H₄³⁺ as a long rectangle: a lower bound from the local energy, built term by term

An electron moves around these fixed nuclei, with positions (x, y, z) in bohr:
  1: charge 1 at (1.6, 0.8, 0)
  2: charge 1 at (1.6, −0.8, 0)
  3: charge 1 at (−1.6, 0.8, 0)
  4: charge 1 at (−1.6, −0.8, 0)
E is the ground-state energy. In atomic units, without the constant repulsion between the nuclei, H = −∇²/2 + V, where V is the sum over the nuclei of −(charge)/(distance from the nucleus). Write Δ for ∇².
A variational calculation with many Gaussians gives E ≈ −1.9057 (computed). The task is to prove a lower bound without a basis set.

Terms that are alike share a coefficient, and are written as sums:
  Σ is over all the nuclei
  Σ_K is over the pairs (1, 2) and (3, 4), 1.6 apart
  Σ_L is over the pairs (1, 3) and (2, 4), 3.2 apart
  Σ_M is over the pairs (1, 4) and (2, 3), 3.6 apart
Inside a sum, a is the electron's distance from the first nucleus and b from the second. So |∇a| = 1 and Δa = 2/a, and c = ∇a·∇b is the cosine of the angle between the directions to the two nuclei. Also r² = x² + y² + z².

The local energy of φ = exp(−S) is
  W = Hφ/φ = V + ΔS/2 − |∇S|²/2.
For any state ψ, integration by parts gives ⟨ψ|H − W|ψ⟩ = ∫|∇ψ − ψ∇φ/φ|²/2 ≥ 0, so E ≥ inf W (Barta's inequality). Here S must be finite inside the region. It may have cusps, but no kink across a surface, which would add a delta function to W. W is concave in the coefficients of S, so optimizing them is a convex problem with one constraint for each configuration, and only a few constraints are active. Adding a multiple of f to S changes W at the rate Δf/2 − ∇S·∇f. It can raise the best bound by at most its coefficient times the sum of these rates, weighted by the active constraints' Lagrange multipliers. Limits are for ε → 0⁺. Where W diverges, the constraint is that its leading coefficient is not negative, and the rates are those of that coefficient. The rates use the printed coefficients. Multipliers and optimized values are only computed. The multipliers add up to 1, apart from those where W diverges, and negligible ones are left out. “Proved” means that W ≥ the bound was verified for all configurations by interval arithmetic on boxes, with 1/r as a coordinate far away, and with each pole bounded through its coefficient. Proved bounds are rounded down, and the gaps and their percentages come from the bounds and E as printed.

Start with S = α Σ(a), a product of orbitals on all the nuclei. W's poles at the nuclei must not be negative, so α ≥ 1. But far away all the ∇a are parallel, so |∇S|² tends to at least 16, and the best bound is only −8. S needs each cusp only near its own nucleus.

Each new term comes from a scan of simple ones, with additive constants sized from the variational calculation. Every candidate in turn is added, with all the coefficients roughly optimized, and one is picked by how close its bound comes to the computed E, with a penalty for a long formula. The other candidates shown are sampled afterwards, favouring those that gain, but leaving out any that beat it or nearly tie. Pairs of the candidates shown are tried too, though some may be skipped. A pair is kept only if it looks clearly better than those tried that include the term picked and have no tiny coefficient. The search also tries dropping a term that it added earlier, or changing any additive constant in it. These tries are reported only when they are adopted.

Round 1. About 120 candidates are tried for a term βf, including these:
  f = Σ_M(ab/(a + b)), Δf = Σ_M(2a/(b(a + b)) + 2b/(a(a + b)) + 2c/(a + b) − 2a(2 + c)/(a + b)² − 2b(2 + c)/(a + b)² + 4ab(1 + c)/(a + b)³).
  f = Σ_L(1/(a + b)), Δf = Σ_L(−2/(a(a + b)²) − 2/(b(a + b)²) + 4(1 + c)/(a + b)³).
  f = 1/Σ(1/(5 + a)), for which, with m for the sum, ∇m = Σ((−1/(5 + a)²)∇a), Δm = Σ(2/(5 + a)³ − 2/(a(5 + a)²)) and Δf = 2|∇m|²/m³ − Δm/m².
  f = ln(Σ(exp(−0.8a))), for which, with m for the sum, ∇m = Σ((−0.8 exp(−0.8a))∇a), Δm = Σ((0.64 − 1.6/a) exp(−0.8a)) and Δf = Δm/m − |∇m|²/m².
  f = Σ_K(ln(a² + b²)), Δf = Σ_K(12/(a² + b²) − 4a²/(a² + b²)² − 4b²/(a² + b²)² − 8abc/(a² + b²)²).
  f = z²/(5 + r²)², Δf = 2/(5 + r²)² − 28z²/(5 + r²)³ + 24r²z²/(5 + r²)⁴.
With all the coefficients optimized again:
  f | best β | bound
  Σ_M(ab/(a + b)) | 1.2 | −2.27
  Σ_L(1/(a + b)) | −12 | −5.07
  1/Σ(1/(5 + a)) | 15 | −2.05
  ln(Σ(exp(−0.8a))) | −1.8 | −1.97
  Σ_K(ln(a² + b²)) | no gain (meaning under about 1% of what is left to gain)
  z²/(5 + r²)² | no gain
Keep ln(Σ(exp(−0.8a))), so that S = α Σ(a) + β ln(Σ(exp(−0.8a))).
With β = −1.77 and α = 0.05, E ≥ −1.972 is proved, which leaves a gap of 0.066 to the computed E.
At the optimum, the active constraints are:
  (1) (1.59, 0, 0.72), 1.1 from nuclei 1 and 2: multiplier 0.85
  (2) (2.17, 0.67, 0), 0.58 from nucleus 1: multiplier 0.15

Round 2. About 120 candidates are tried for a term γf, including these:
  f = x²y²/(2 + r²)³, Δf = 2x²/(2 + r²)³ + 2y²/(2 + r²)³ − 66x²y²/(2 + r²)⁴ + 48r²x²y²/(2 + r²)⁵.
  f = y²/(2 + r²), Δf = 2/(2 + r²) − 14y²/(2 + r²)² + 8r²y²/(2 + r²)³.
  f = Σ_L(ab/(a + b)), Δf = Σ_L(2a/(b(a + b)) + 2b/(a(a + b)) + 2c/(a + b) − 2a(2 + c)/(a + b)² − 2b(2 + c)/(a + b)² + 4ab(1 + c)/(a + b)³).
  f = Σ(√(2 + a²)), Δf = Σ(3/√(2 + a²) − a²/((2 + a²)√(2 + a²))).
  f = Σ_M(1/(a + b)), Δf = Σ_M(−2/(a(a + b)²) − 2/(b(a + b)²) + 4(1 + c)/(a + b)³).
With all the coefficients optimized again:
  f | rates at (1), (2) | weighted sum | best γ | bound
  x²y²/(2 + r²)³ | 0.020, 0.0047 | 0.018 | 1.0 | −1.956
  y²/(2 + r²) | 0.20, 0.11 | 0.19 | 0.11 | −1.952
  Σ_L(ab/(a + b)) | 0.090, 0.060 | 0.086 | 0.052 | −1.969
  Σ(√(2 + a²)) | 0.47, −1.4 | 0.19 | 0.15 | −1.943
  Σ_M(1/(a + b)) | 0.030, 0.12 | 0.044 | 0.26 | −1.962
Keep Σ(√(2 + a²)), so that S = α Σ(a) + β ln(Σ(exp(−0.8a))) + γ Σ(√(2 + a²)).
With γ = 0.15, β = −1.94 and α = −0.095, E ≥ −1.945 is proved, which leaves a gap of 0.039.

Round 3. About 110 candidates are tried for a term δf, including these:
  f = y²/(0.5 + r²)², Δf = 2/(0.5 + r²)² − 28y²/(0.5 + r²)³ + 24r²y²/(0.5 + r²)⁴.
  f = y²/(5 + r²)², Δf = 2/(5 + r²)² − 28y²/(5 + r²)³ + 24r²y²/(5 + r²)⁴.
  f = Σ_L(ab/(a + b)).
  f = Σ_L((a − b)²/(a + b)²), Δf = Σ_L(4(a − b)/(a(a + b)²) − 4(a − b)/(b(a + b)²) + 4(1 − c)/(a + b)² − 4(a − b)²/(a(a + b)³) − 4(a − b)²/(b(a + b)³) + 12(1 + c)(a − b)²/(a + b)⁴).
With all the coefficients optimized again:
  f | best δ | bound
  y²/(0.5 + r²)² | 0.016 | −1.942
  y²/(5 + r²)² | 1.3 | −1.924
  Σ_L(ab/(a + b)) | 0.11 | −1.936
  Σ_L((a − b)²/(a + b)²) | −0.048 | −1.940
Keep y²/(5 + r²)², so that S = α Σ(a) + β ln(Σ(exp(−0.8a))) + γ Σ(√(2 + a²)) + δy²/(5 + r²)².
With δ = 1.33, γ = 0.15, β = −1.941 and α = −0.098, E ≥ −1.9246 is proved, which leaves a gap of 0.019.
At the optimum, the active constraints are:
  (1) (1.74, 0, 1.14), 1.4 from nuclei 1 and 2: multiplier 0.52
  (2) (1.5, 0, 0.2), 0.83 from nuclei 1 and 2: multiplier 0.26
  (3) (0.7, 1.4, 0), 1.1 from nucleus 1: multiplier 0.19
  (4) (1.73, 0.82, 0), 0.13 from nucleus 1: multiplier 0.03

Round 4. About 110 candidates are tried for a term ηf, including these:
  f = 1/(2 + r²), Δf = 8r²/(2 + r²)³ − 6/(2 + r²)².
  f = Σ_K(ln(5 + ab)), Δf = Σ_K(2a/(b(5 + ab)) + 2b/(a(5 + ab)) + 2c/(5 + ab) − a²/(5 + ab)² − b²/(5 + ab)² − 2abc/(5 + ab)²).
  f = ln(5 + r²), Δf = 6/(5 + r²) − 4r²/(5 + r²)².
  f = x²/(5 + r²)², Δf = 2/(5 + r²)² − 28x²/(5 + r²)³ + 24r²x²/(5 + r²)⁴.
  f = Σ_M(ln(2 + (a − b)²)), Δf = Σ_M(4(a − b)/(a(2 + (a − b)²)) − 4(a − b)/(b(2 + (a − b)²)) + 4(1 − c)/(2 + (a − b)²) + 8(a − b)²(c − 1)/(2 + (a − b)²)²).
  f = x²/(2 + r²)², Δf = 2/(2 + r²)² − 28x²/(2 + r²)³ + 24r²x²/(2 + r²)⁴.
  f = 1/Σ(1/(0.5 + a)), for which, with m for the sum, ∇m = Σ((−1/(0.5 + a)²)∇a), Δm = Σ(2/(0.5 + a)³ − 2/(a(0.5 + a)²)) and Δf = 2|∇m|²/m³ − Δm/m².
With all the coefficients optimized again:
  f | rates at (1), (2), (3), (4) | weighted sum | best η | bound
  1/(2 + r²) | 0.098, −0.021, 0.074, 0.15 | 0.064 | 0.090 | −1.9208
  Σ_K(ln(5 + ab)) | −0.34, 0.23, 0.033, 1.5 | −0.066 | −0.022 | −1.9235
  ln(5 + r²) | −0.23, 0.26, 0.0097, −0.35 | −0.061 | −0.13 | −1.9202
  x²/(5 + r²)² | −0.0056, −0.042, 0.021, −0.037 | −0.011 | −0.44 | −1.9219
  Σ_M(ln(2 + (a − b)²)) | −0.43, −1.5, 0.87, −4.3 | −0.58 | −0.015 | −1.9191
  x²/(2 + r²)² | 0.019, −0.15, 0.060, −0.034 | −0.019 | −0.047 | −1.9236
  1/Σ(1/(0.5 + a)) | −0.156, 0.111, −0.0845, 2.21 | −0.0020 | no gain
Keep Σ_M(ln(2 + (a − b)²)), so that S = α Σ(a) + β ln(Σ(exp(−0.8a))) + γ Σ(√(2 + a²)) + δy²/(5 + r²)² + η Σ_M(ln(2 + (a − b)²)).
With η = −0.015, δ = 1, γ = 0.14, β = −1.906 and α = −0.085, E ≥ −1.9197 is proved, which leaves a gap of 0.014.
At the optimum, the active constraints are:
  (1) (1.4, 0, 1.07), 1.4 from nuclei 1 and 2: multiplier 0.63
  (2) (0.8, 1.1, 0.6), 1.0 from nucleus 1: multiplier 0.3
  (3) (1.68, 0.84, 0), 0.089 from nucleus 1: multiplier 0.04
  (4) (0, 0, 1.3), 2.2 from nuclei 1, 2, 3 and 4: multiplier 0.03

Round 5. About 110 candidates are tried for a term ζf, including these:
  f = Σ_K(ln(a² + b²)).
  f = ln(Σ(a)), for which, with m for the sum, ∇m = Σ((1)∇a), Δm = Σ(2/a) and Δf = Δm/m − |∇m|²/m².
  f = √(0.5 + r²), Δf = 3/√(0.5 + r²) − r²/((0.5 + r²)√(0.5 + r²)).
  f = z²/√(5 + r²), Δf = −7z²/((5 + r²)√(5 + r²)) + 3r²z²/((5 + r²)²√(5 + r²)) + 2/√(5 + r²).
  f = x²/(0.5 + r²)², Δf = 2/(0.5 + r²)² − 28x²/(0.5 + r²)³ + 24r²x²/(0.5 + r²)⁴.
  f = ln(Σ(exp(−1.2a))), for which, with m for the sum, ∇m = Σ((−1.2 exp(−1.2a))∇a), Δm = Σ((1.44 − 2.4/a) exp(−1.2a)) and Δf = Δm/m − |∇m|²/m².
With all the coefficients optimized again:
  f | rates at (1), (2), (3), (4) | weighted sum | best ζ | bound
  Σ_K(ln(a² + b²)) | −0.56, −0.47, −0.38, −0.52 | −0.52 | −0.0032 | −1.9179
  ln(Σ(a)) | −0.11, −0.023, 0.80, −0.090 | −0.047 | −0.13 | −1.9158
  √(0.5 + r²) | −0.16, 0.11, −0.76, −0.10 | −0.10 | −0.023 | −1.9182
  z²/√(5 + r²) | −0.58, 0.038, 0.34, −0.77 | −0.36 | −0.010 | −1.9160
  x²/(0.5 + r²)² | 0.13, 0.19, 0.13, 0.21 | 0.15 | 0.0048 | −1.9185
  ln(Σ(exp(−1.2a))) | 0.49, 0.29, −9.7, 0.62 | 0.026 | no gain
Keep ln(Σ(a)), so that S = α Σ(a) + β ln(Σ(exp(−0.8a))) + γ Σ(√(2 + a²)) + δy²/(5 + r²)² + η Σ_M(ln(2 + (a − b)²)) + ζ ln(Σ(a)).
With ζ = −0.13, η = −0.015, δ = 1.03, γ = 0.126, β = −1.881 and α = −0.0543, E ≥ −1.9162 is proved, which leaves a gap of 0.011.

So far, S = −0.0543 Σ(a) − 1.881 ln(Σ(exp(−0.8a))) + 0.126 Σ(√(2 + a²)) + 1.03y²/(5 + r²)² − 0.015 Σ_M(ln(2 + (a − b)²)) − 0.13 ln(Σ(a))
gives E ≥ −1.9162. The gap is 0.55% of the binding energy, −E.

The search went further. Those steps are left out, as each gained little or was not proved, but they did lead to a better bound. The best one proved is E ≥ −1.9154, which leaves a gap of 0.0097, and comes from
  S = −0.0496 Σ(a) − 1.879 ln(Σ(exp(−0.8a))) + 0.12 Σ(√(2 + a²)) + 0.94y²/(5 + r²)² − 0.014 Σ_M(ln(2 + (a − b)²)) − 0.13 ln(Σ(a)) + 0.001 Σ_K(ln(0.5 + (a − b)²)).